Weighted cluster bounds for the Kondo–Hubbard model on the square lattice at n = 1

Spin-½ electrons move on an infinite two-dimensional lattice. Each site i also has a localized spin ½, labelled i′. The bond vectors, in the lattice basis, are (1,0), (0,1). Each site has four bonds.

  H = −Σ_bonds t T_ij + Σ_sites [(U/2) q_i² + J_K S_i·S_i′],

with T_ij = Σ_σ (c†_iσ c_jσ + h.c.), q_i = n_i − 1 and S_i the spin at i. Here t = 1, U = 4 and J_K = 1.5. There is n = 1 electron per site, and e is the ground-state energy per site. How well do clusters of 2 to 6 sites, and stars, bound e from below?

Bounds are rounded outwards (lower ones down, upper ones up), and levels are rounded down unless marked “about”. Unless stated otherwise, gaps and percentages come from the printed numbers.

Single bonds. Sharing each site's terms equally among its bonds writes H as a sum of two-site operators h.
  2 per cell: h = −T_12 + 0.375(S_1·S_1′ + S_2·S_2′) + 0.5(q_1² + q_2²). With N = 0 to 4 electrons the lowest levels are 1, 13/32 − 0.0625√313 ≥ −0.6995, −1.6149, 13/32 − 0.0625√313 ≥ −0.6995 and 1.
The minima add, so e ≥ 2 × (−1.6149) = −3.2298.

Stars. Give each site its own terms and half of each of its bonds. Its neighbours then enter through a single orbital 2, with hopping ½√(Σt²).
  Σt² = 4 × 1², so h = −T_12 + 1.5 S_1·S_1′ + 2 q_1², with lowest levels 2, 0.4375 − 0.0625√881 ≥ −1.4177, −1.6040, 0.4375 − 0.0625√881 ≥ −1.4177 and 2 for N = 0 to 4.
So e ≥ −1.6040.

Upper bounds come from trial states. Uncorrelated sites, filled at random so as to minimize just the on-site terms, have energy −1.125. A Fermi sea among frozen local spins (hardly any net spin) gives e ≤ −1.0723. Separate strips holding 4/5 of the bonds, in matrix-product states of bond dimension 120, give e ≤ −1.4114. A gap is the distance from a lower bound to −1.4114, relative to the energy −1.125 + 1.4114 = 0.2864 gained over the uncorrelated sites.

Anderson's clusters. Averaging a ground state over the lattice's symmetries keeps its energy and gives equivalent terms equal means. So if a cluster operator h has the same total coefficient, for each type of term, as one cell of H, then e = ⟨h⟩, which is at least the lowest level λ of h over all sectors of particle number and Sᶻ. Particle–hole symmetry makes a chemical potential unnecessary. A cluster's means refer to the lowest state of h, or to a mixture if there are several. The table gives the lower bound on e when each total is shared equally, and when the shares are optimized. Sites are named by position, so 10 is the site at (1,0).
row | sites | shape | bonds | largest sector | equal weights | optimized | gap | seconds
(a) | 00 01 10 | path | 2 | 56 | −2.4963 | −2.1975 | 274% | <0.1
(b) | 00 01 10 11 | 4-ring | 4 | 346 | −1.9347 | −1.9347 | 183% | <0.1
(c) | 00 01 02 11 | star | 3 | 346 | −2.2486 | −1.8031 | 137% | 0.4
(d) | 00 01 02 10 11 | 4-ring, one dangling site | 5 | 2252 | −1.9413 | −1.7756 | 127% | 2
(e) | 01 10 11 12 21 | star | 4 | 2252 | −2.1202 | −1.6040 | 67% | 2
(f) | 00 01 02 10 11 12 | two 4-rings | 7 | 15184 | −1.8065 | −1.7185 | 107% | 59
(g) | 01 02 10 11 12 21 | 4-ring, two dangling sites | 6 | 15184 | −1.9312 | −1.6021 | 67% | 100
With equal weights (d) and (e) each lose to some smaller cluster. Optimized, (c) with 4 sites beats every equal-weight row. At equal size, optimized (c) beats (b), (e) beats (d) and (g) beats (f) despite having fewer bonds.

Number the sites as listed, from 1. Row (a) has bonds 12 13. Its optimized weights round to
  h = −2(T_12 + T_13)/2 + 1.5 S_1·S_1′ + 2 q_1².
With 0, 1, 2, … electrons the lowest levels are about 2.00, −1.67, −2.197, −2.197, −2.197, −1.67, 2.00. The proved minimum gives e ≥ −2.1975.

Row (c) has bonds 12 23 24. Its optimized weights round to
  h = −2(T_12 + T_23 + T_24)/3 + 1.5 S_2·S_2′ + 2 q_2².
The levels are about 2.00, −1.51, −1.803, −1.803, −1.803, −1.803, −1.803, −1.51, 2.00. The proved minimum gives e ≥ −1.8031.

Row (d) has bonds 12 14 23 25 45. Its optimized weights round to
  h = −1.23(T_12 + T_25)/2 − 0.27(T_14 + T_45)/2 − 0.5 T_23 + 0.16(S_1·S_1′ + S_5·S_5′)/2 + 1.21 S_2·S_2′ + 0.02 S_3·S_3′ + 0.11 S_4·S_4′ + 0.23(q_1² + q_5²)/2 + 1.67 q_2² − 0.05 q_3² + 0.15 q_4².
The levels are about 2.00, −0.93, −1.40, −1.65, −1.774, −1.776, −1.774, −1.65, −1.40, −0.93, 2.00. The proved minimum gives e ≥ −1.7758. A separate certificate, not shown, has less rounded coefficients, and its own minimum over all particle numbers gives −1.7756.

Row (e) has bonds 13 23 34 35. In its certificate, h is the sum over rows of the coefficient times the average of the operators.
operators | equal share | mean at equal shares (uncertified) | optimized coefficient, rounded
S_i·S_i′, total 1.5:
  S_1·S_1′, S_2·S_2′, S_4·S_4′, S_5·S_5′ | 4/5 | −0.56 | 0
  S_3·S_3′ | 1/5 | −0.18 | 1.5
q_i², total 2:
  q_1², q_2², q_4², q_5² | 4/5 | 0.14 | 0
  q_3² | 1/5 | 0.38 | 2
The terms that leave no choice add −2(T_13 + T_23 + T_34 + T_35)/4.
The levels are about 2.00, −1.42, −1.604, −1.604, −1.604, −1.604, −1.604, −1.604, −1.604, −1.42, 2.00. The proved minimum gives e ≥ −1.6040. Equal weights let ⟨S_3·S_3′⟩ exceed ⟨S_1·S_1′⟩ by 0.38, and the optimum brings both to about −0.50.

Reweighting (e) gains 0.5162, or 73% of its gap at equal weights. By the unrounded bounds of separate runs, reweighting only S_i·S_i′ gives 58% of that gain and only q_i² gives 54%.

The gap 0.1926 of (e) splits among the terms of H by the difference of their uncertified means:
term | coefficient per site | mean in the bound | in the best trial state | part of the gap
T_ij | −2 | 0.58824 | 0.30658 | 0.5633
S_i·S_i′ | 1.5 | −0.50263 | −0.65402 | −0.2271
q_i² | 2 | 0.16325 | 0.09136 | −0.1438
These approximate parts add up to 0.1924.

Result: −1.6021 ≤ e ≤ −1.4114, a gap of 67%. The lower bound comes from row (g), by a separate certificate that is not shown.